Moment hierarchy for the transverse-field Ising ferromagnet on a modulated diamond lattice, J = (−1, −1, −0.2, −0.3), h = 2

Spins 1/2 with Pauli matrices X, Y, Z sit on an infinite diamond lattice with a periodic pattern of couplings. Its 3D cell has four sites (A1 to A4), and A2(0,0,−1) is A2 shifted by (0,0,−1) cells. Each cell's eight bonds form four symmetry classes:
class 1, J₁ = −1: A1–A2(0,0,−1), A3–A4 (making dimers)
class 2, J₂ = −1: A1–A4(1,−1,0), A2–A3(1,0,0) (making dimers)
class 3, J₃ = −0.2: A1–A4(0,−1,0), A2–A3 (making dimers)
class 4, J₄ = −0.3: A1–A2, A3–A4(0,0,1) (making dimers)
H = Σ J ZᵢZⱼ − h Σ Xᵢ counts each bond once, with h = 2. Bound the ground-state energy per site, e.

Bounds and proved ranges are rounded outwards (lower ends down, upper ends up). Gaps and percentages come from the printed numbers.

Let z₁, z₂, z₃, z₄ be the means of ⟨ZZ⟩ over each class and x that of ⟨X⟩ over the sites. Then e = −0.5 z₁ − 0.5 z₂ − 0.1 z₃ − 0.15 z₄ − 2x. Squares give a first bound. Products are symmetrized, so that anticommuting strings cancel, and a string outside H is bounded by ±1.
Call A1 site 0 and A2(0,0,−1), A4(1,−1,0), A4(0,−1,0), A2 sites 1 to 4, with T₁ = Z₀Z₁, T₂ = Z₀Z₂, T₃ = Z₀Z₃, T₄ = Z₀Z₄ and T₅ = X₀. For V = −1.18 + 0.25 T₁ + 0.25 T₂ + 0.05 T₃ + 0.07 T₄ + T₅,
  0 ≤ V² = 1.3924 − 0.59 T₁ − 0.59 T₂ − 0.118 T₃ − 0.1652 T₄ − 2.36 T₅ + 0.0625 T₁² + 0.125 T₁T₂ + 0.025 T₁T₃ + 0.035 T₁T₄ + 0.5 T₁T₅ + 0.0625 T₂² + 0.025 T₂T₃ + 0.035 T₂T₄ + 0.5 T₂T₅ + 0.0025 T₃² + 0.007 T₃T₄ + 0.1 T₃T₅ + 0.0049 T₄² + 0.14 T₄T₅ + T₅².
On average T₁ = z₁, T₂ = z₂, T₃ = z₃, T₄ = z₄, T₅ = x, T₁² = 1, T₁T₂ ≤ 1, T₁T₃ ≤ 1, T₁T₄ ≤ 1, T₁T₅ = 0, T₂² = 1, T₂T₃ ≤ 1, T₂T₄ ≤ 1, T₂T₅ = 0, T₃² = 1, T₃T₄ ≤ 1, T₃T₅ = 0, T₄² = 1, T₄T₅ = 0 and T₅² = 1, so −0.59 z₁ − 0.59 z₂ − 0.118 z₃ − 0.1652 z₄ − 2.36 x ≥ −2.7768.
Multiplying by 50/59 gives e ≥ −2.35323 + R, with the remainder R = −0.01 z₄. Since z₄ ≤ 1, R ≥ −0.01. So e ≥ −2.3633.

Any state bounds e from above. These repeat a unit along the given cell vectors, perhaps with commuting or disjoint gates on top, so that interval arithmetic can evaluate them on the infinite lattice.
optimized unit | repeated by | e ≤
four unentangled spins | (1,0,0) (0,1,0) (0,0,1) | −2.05 + 10⁻⁶
four spins with 8 commuting gates exp(−iθSᶻSᶻ), one a bond, in local axes | (1,0,0) (0,1,0) (0,0,1) | −2.1249
one 16-site cluster | (2,0,0) (1,0,−2) (0,1,0) | −2.1188
one 16-site cluster joined by two 4-site gates | (1,1,−1) (1,0,1) (1,−1,−1) | −2.1277

The matrix ⟨P†Q⟩ over any list of operators is positive semidefinite in every state. A ground state averaged over symmetries keeps its energy, so entries can be equated under translations and 4 point operations, and many vanish or coincide by spin symmetries and time reversal. Optimizing over the remaining entries, or moments, is a semidefinite program, whose dual certificate is verified in interval arithmetic. The list is centred on A1, with 1 included, and reach is the sum of an operator's sites' distances from the centre, in bonds. For example, with A1, A2(0,0,−1), A4(1,−1,0), A4(0,−1,0) as sites 0 to 3, the matrix's real part includes
P \ Q | Z₀ | Z₁ | Z₂ | Z₃ | iY₀
Z₀ | 1 | z₁ | z₂ | z₃ | x
Z₁ | z₁ | 1 | ⟨Z₁Z₂⟩ | ⟨Z₁Z₃⟩ | 0
Z₂ | z₂ | ⟨Z₁Z₂⟩ | 1 | ⟨Z₂Z₃⟩ | 0
Z₃ | z₃ | ⟨Z₁Z₃⟩ | ⟨Z₂Z₃⟩ | 1 | 0
iY₀ | x | 0 | 0 | 0 | 1

rung | operators added (how many) | moments | e ≥ | relative gap to −2.1277 | uncertified z₁, z₂, z₃, z₄, x | seconds
1 | X, Y, Z to reach 1 (15); H's own bond strings to reach 1 (4) | 43 | −2.2027 | 3.5% | 0.42, 0.42, 0.30, 0.31, 0.85 | <0.1
2 | X, Y, Z to reach 2 (51); H's own bond strings to reach 5 (52) | 678 | −2.1572 | 1.4% | 0.36, 0.36, 0.19, 0.22, 0.87 | 0.3
3 | other Pauli strings on bonds to reach 1 (32) | 1192 | −2.1488 | 0.99% | 0.32, 0.32, 0.15, 0.18, 0.89 | 0.8
4 | X, Y, Z to reach 4 (249); H's own bond strings to reach 7 (112) | 4465 | −2.1398 | 0.57% | 0.29, 0.29, 0.09, 0.13, 0.91 | 28

Starting from rung 3's −2.1488, each group of operators is either dropped or extended by one shell, and the extensions' gains were used to choose rung 4:
operators | e ≥ if dropped | next reach (how many) | moments | e ≥ if extended
X, Y, Z | −2.1810 | 3 (123) | 1994 | −2.1416
H's own bond strings | −2.1488 | 7 (112) | 2130 | −2.1488
other Pauli strings on bonds | −2.1572 | 3 (128) | 2996 | −2.1471
Dropping X, Y, Z costs most, 0.0322 or 153% of that rung's gap. Of the extensions that were run, that of X, Y, Z gains most, 0.0072 or 34% of that rung's gap.

Rung 4 raises the −2.3633 worked out above to −2.1398, with a separate certificate that isn't printed. So −2.1398 ≤ e ≤ −2.1277, which is 0.0777 to 0.0898 below the unentangled state's −2.05. Quantum Monte Carlo on 1536 sites at temperature 1/10 gives an uncertified −2.1384 ± 0.0004, 12% of the way from the lower bound to the upper. Minimizing and maximizing a mean under rung 3 and e ≤ −2.1277 bounds it too.
symmetry-averaged mean | rung 4, uncertified | best trial state | proved range
z₁ | 0.287 | 0.258 | 0.152 to 0.495
z₂ | 0.287 | 0.258 | 0.152 to 0.495
z₃ | 0.095 | 0.000 | not run
z₄ | 0.126 | 0.009 | not run
x | 0.912 | 0.934 | 0.778 to 0.964
ZZ on A1–A3 (2 steps) | 0.046 | not run | −0.178 to 0.383
ZZ on A1–A1(1,0,0) (2 steps) | 0.061 | not run | −0.129 to 0.377
ZZ on A1–A4 (3 steps) | 0.043 | not run | −0.232 to 0.419
ZZ on A1–A2(1,0,0) (3 steps) | 0.043 | not run | not run
ZZ on A1–A1(0,1,0) (4 steps) | 0.056 | not run | not run

At other values of h, rung 3 and a state with commuting gates, its repeating unit and angles chosen afresh for each row, give these bounds, beside some of the rung's uncertified means:
h | e ≥ | e ≤ | relative gap | x | ZZ on A1–A3
0.5 | −1.3009 | −1.3002 | 0.054% | 0.21 | 0.96
1 | −1.4621 | −1.4544 | 0.53% | 0.44 | 0.80
1.5 | −1.7456 | −1.7224 | 1.3% | 0.69 | 0.48
2.5 | −2.6120 | −2.6021 | 0.38% | 0.95 | 0.03
3 | −3.0914 | −3.0861 | 0.17% | 0.97 | 0.01
4 | −4.0675 | −4.0654 | 0.052% | 0.98 | 0.005